Glauber dynamics of the Blume–Capel model on the square–octagon lattice

Every site of the square–octagon lattice (each site has 2 square bonds and 1 linking bond) has a spin +, 0 or −. A configuration's weight has a factor 2/3 per bond that is ++ or −− (its inverse if +−). At rate 1 each site is redrawn given the rest. Bound the generator's least nonzero decay rate Δ, for all large periodic systems whose sides are multiples of 6 cells.

All bounds and ranges are rounded outwards (lower limits down, upper ones up). The percentage width comes from the printed bounds.

Dobrushin's bound. A one-site difference between two coupled copies heals at rate 1. It spreads to a neighbour no faster than its influence, the total variation by which it changes that neighbour's law. So Δ ≥ 1 − Σ influence. Throughout, outside neighbours are treated as independent, even if shared or adjacent, which only adds cases. A site's law, as one neighbour (the partner) changes, with one row for each value of its odds, up to symmetry:
other neighbours | odds +:0:− without the partner | odds if the partner is +, 0, − | influence (decimals rounded up)
square bond:
square +, linking − | 1:1:1 | 4:6:9, 1:1:1, 9:6:4 | 5/19
square +, linking 0 | 4:6:9 | 16:36:81, 4:6:9, 1:1:1 | 110/399
square +, linking + | 16:36:81 | 64:216:729, 16:36:81, 4:6:9 | 0.2489
linking bond:
square +− | 1:1:1 | 4:6:9, 1:1:1, 9:6:4 | 5/19
square +0 | 4:6:9 | 16:36:81, 4:6:9, 1:1:1 | 110/399
square ++ | 16:36:81 | 64:216:729, 16:36:81, 4:6:9 | 0.2489
Here 1 − (2·110/399 + 1·110/399) gives Δ ≥ 23/133.

Pairs. Minus the generator is a sum H of projectors hₓ = 1 − (conditional average over site x), which commute unless adjacent, so H² ≥ H + Σ{h,h′} over bonds. Also {h,h′} ≥ −c(h + h′), with c the two sites' maximal correlation given the rest. The largest distinct values:
bond | their odds without each other | joint weights | c²
square | 4:6:9, 4:6:9 | [[16,36,81], [36,54,81], [81,81,81]] | 0.0608
square | 4:6:9, 1:1:1 | [[16,24,36], [36,36,36], [81,54,36]] | 0.0643
square | 4:6:9, 9:6:4 | [[16,16,16], [36,24,16], [81,36,16]] | 0.0585
square | 1:1:1, 1:1:1 | [[4,6,9], [6,6,6], [9,6,4]] | 25/361
linking | 4:6:9, 4:6:9 | [[16,36,81], [36,54,81], [81,81,81]] | 0.0608
linking | 4:6:9, 1:1:1 | [[16,24,36], [36,36,36], [81,54,36]] | 0.0643
linking | 4:6:9, 9:6:4 | [[16,16,16], [36,24,16], [81,36,16]] | 0.0585
linking | 1:1:1, 1:1:1 | [[4,6,9], [6,6,6], [9,6,4]] | 25/361
So c ≤ 5/19 on square bonds and 5/19 on linking bonds. Then 1 − (2·5/19 + 1·5/19) gives Δ ≥ 4/19.

The coefficient of h may depend on the other sites, which h leaves alone. An exact check shows {h,h′} + ah + a′h′ ≥ 0 with these a, listed by the site's odds without its partner, for partner +, 0, −:
square bond: 16:36:81 → 0.25, 0.21, 0.2; 81:36:16 → 0.2, 0.21, 0.25; 4:6:9 → 0.27, 0.24, 0.25; 9:6:4 → 0.25, 0.24, 0.27; 1:1:1 → 0.28, 0.25, 0.28
linking bond: 16:36:81 → 0.25, 0.21, 0.2; 81:36:16 → 0.2, 0.21, 0.25; 4:6:9 → 0.27, 0.24, 0.25; 9:6:4 → 0.25, 0.24, 0.27; 1:1:1 → 0.28, 0.25, 0.28
Over its bonds, a site's a add up, for example, to 0.2 + 0.28 + 0.28 = 0.76 amid square +−, linking +; 0.24 + 0.28 + 0.24 = 0.76 amid square +0, linking 0; 0.25 + 0.25 + 0.25 = 0.75 amid square +−, linking 0; 0.25 + 0.25 + 0.25 = 0.75 amid square +0, linking −; 0.2 + 0.28 + 0.28 = 0.76 amid square +−, linking −; 0.25 + 0.25 + 0.25 = 0.75 amid square 0−, linking +; 0.24 + 0.28 + 0.24 = 0.76 amid square 0−, linking 0. The largest possible sum is 0.76, so Δ ≥ 0.24.

Clusters. A semidefinite program shares the products in H² among the bonds and the connected sets of k sites, so that each set's Σb{h,h′} + Σah is ≥ 0 for every boundary. Then Δ ≥ 1 − Σa, summed over the sets that contain a site.
k | shapes | boundary cases | Δ ≥ (each a constant) | Δ ≥ (each a depends on the neighbours) | unknowns in the latter | seconds
2 | 2 | 30 | 0.210 | 0.260 | 30 | 0.04
3 | 2 | 150 | 0.230 | 0.273 | 125 | 2
Without the positive products of non-neighbours, k = 3 gives 0.270.

Upper bound. Δ ≤ ⟨H²⟩/⟨H⟩ for any test function. Take Σεₓuₓ, with u = 1, 0, −1 on +, 0, − and ε alternating in sign. With dₓ = hₓuₓ, the ratio is 1 + 2Σ_bonds Re(ε*ε′)⟨dd′⟩/Σ_sites |ε|²⟨d²⟩. Each average lies between its extremes over all boundary conditions of a surrounding patch:
patch | ⟨d²⟩ | ⟨dd′⟩ square | ⟨dd′⟩ linking | Δ ≤
6 sites (0.02 s) | 0.532 to 0.578 | 0.121 to 0.139 | 0.117 to 0.143 | 0.379
10 sites (0.03 s) | 0.551 to 0.566 | 0.128 to 0.135 | 0.127 to 0.134 | 0.324
12 sites (0.1 s) | 0.554 to 0.565 | 0.129 to 0.135 | 0.129 to 0.133 | 0.316
Per cell, the last is 1 + (−8·0.129 − 4·0.129)/(4·0.565). So 0.273 ≤ Δ ≤ 0.316, a width of 14% of the upper bound.